Ground state of 5 particles with the Coulomb repulsion 1/r in a 2D quartic trap

5 identical classical particles move in 2 dimensions, each with the energy U = ρ⁴/4 at distance ρ from the centre. Each of the 10 pairs adds v = 1/r, with r the straight-line distance. Enclose the lowest energy E₀ over all configurations.

Bounds are rounded outwards (lower ones down, upper ones up). Gaps come from the printed bounds.

The tangent in r² at r = 1.66 gives v ≥ 0.90361 − 0.10931r² (rounded outwards). As Σ_pairs r² ≤ 5 Σρ², each particle is left with U − 0.54655ρ² ≥ −0.29872, and E₀ ≥ 7.542. A regular 5-gon at ρ = 1.07 has the distances 1.258, 2.035. Unrounded, they give v = 0.795001, 0.491337, with U = 0.327699, so E₀ ≤ 8.07019.

The best of 600 numerical descents (5 mirror lines), with its particles grouped by ρ, and with distances and energies from the unrounded positions:
particles | ρ | azimuths φ (°) | nearest r | ΣU | Σv within
5 | 1.066 | 0 72 144 216 288 | 1.253 | 1.61399 | 6.45597
The total, verified and rounded up, gives E₀ ≤ 8.06996.

Let K(x, x′) = Σ_m K_m(ρ, ρ′) cos m(φ − φ′). If each K_m is a positive semidefinite form in a few functions of ρ, then Σ_ij K, with i = j included, is a sum of squares. Subtracting it and sharing the one-body terms among the pairs gives E₀ ≥ 10 min [v − 2K(x, x′) + W(x) + W(x′)] with W = [U − K(x, x)]/4. With functions adapted to the trial configuration above, a semidefinite program picks K at sampled positions, and the minimum is then bounded rigorously on small cells, and far out by the growth of U. Its dual, the relaxed optimum, is a pair distribution that no configuration need have. The table gives its (uncertified) particle count and mean ρ. Gaps are relative to 5a|v′(a)| = 4.00, with a = 1.25 the median nearest distance.
functions for m = 0, 1, … | relaxed optimum | lower bound | gap | seconds
2 1 | 5 at 1.05 | 7.542 | 13% | 4.2
3 1 1 1 | 5 at 1.06 | 8.0372 | 0.82% | 4.9
4 2 2 1 1 1 | 5 at 1.07 | 8.06962 | 0.0085% | 4.8

A harmonic costs nothing on a thin ring where its own sum vanishes. On the trial's largest row, the unrounded angles give Σ_ij cos m(φ − φ′) = 0, 0, 0, 0, 25 for m = 1 to 5. Most of the best kernel's gap of 0.00034 is lost in passing from sampled positions to whole cells.

In all, 8.06962 ≤ E₀ ≤ 8.06996, a gap of 0.0085% against the tangent's 13%.